Onsager's bound for 100 line charges in an anisotropic harmonic trap

100 classical line charges (or point vortices) move in a plane: 50 of kind A (charge q = 1) and 50 of kind B (charge q = 4). A pair at distance r has the energy −qq′ ln r, and the trap gives each particle q(2x² + 3y²)/2. Enclose the lowest energy E₀.

Bounds are rounded outwards (lower ones down, upper ones up). Gaps come from the printed bounds.

Onsager's idea is to smear each charge over a disc of radius a. By Newton's theorem that can only lower the repulsions, and it adds the self-energy q²(1/8 − ½ ln a). The result is a charged fluid, whose energy is convex in its density, so it can't lie below the fluid's equilibrium.

The fluid. A uniform ellipse with charge Q = 250 and semi-axes X, Y has the inner field 2Q(x/X, y/Y)/(X + Y). To cancel the trap it needs X(X + Y) = 250 and Y(X + Y) = 500/3. So (X + Y)² = 1250/3, X = 12.2474 and Y = 8.165. Its energy is Q²[3/8 − ½ ln((X + Y)/2)] = 62500[3/8 − ¼ ln(625/6)] = −49156.128.

Smearing also raises a particle's trap energy by (5/8)qa². The two costs are least at a² = (2/5)q, when the disc has the fluid's density, and then total q²(3/8 − ½ ln a). The table uses the unrounded a.
kind | a | cost each | cost in all
A | 0.6325 | 0.60407 | 30.204
B | 1.2649 | 4.11999 | 206.000
Subtracting 236.204 gives E₀ ≥ −49392.34.

The best of 300 numerical descents gives −49392.34 ≤ E₀ ≤ −49390.53. Smearing adds 85.00 to each of its second moments Σqx², which the table compares with the fluid's.
axis | fluid's edge | farthest particle | fluid's moment | crystal's | smeared crystal's
x | 12.25 | 11.80 | 9375 | 9290 | 9375
y | 8.16 | 7.72 | 4167 | 4082 | 4167

Overlapping discs account for 13.1% of the gap (uncertified, from unrounded values): 31 AA pairs within 1.26, the closest at 1.02 (1.3%); 94 AB pairs within 1.90, the closest at 1.61 (5.7%) and 88 BB pairs within 2.53, the closest at 2.22 (6.1%). The rest is the smeared crystal's energy above the fluid's. Relative to Σq² = 850, the gap is 0.21%. Other shapes, each at its best size, do no better:
smearing | lower bound | gap
hollow rings | −49433.4 | 5.0%
Gaussian clouds | −49408.8 | 2.1%
discs of one radius, 1.166 | −49409.6 | 2.2%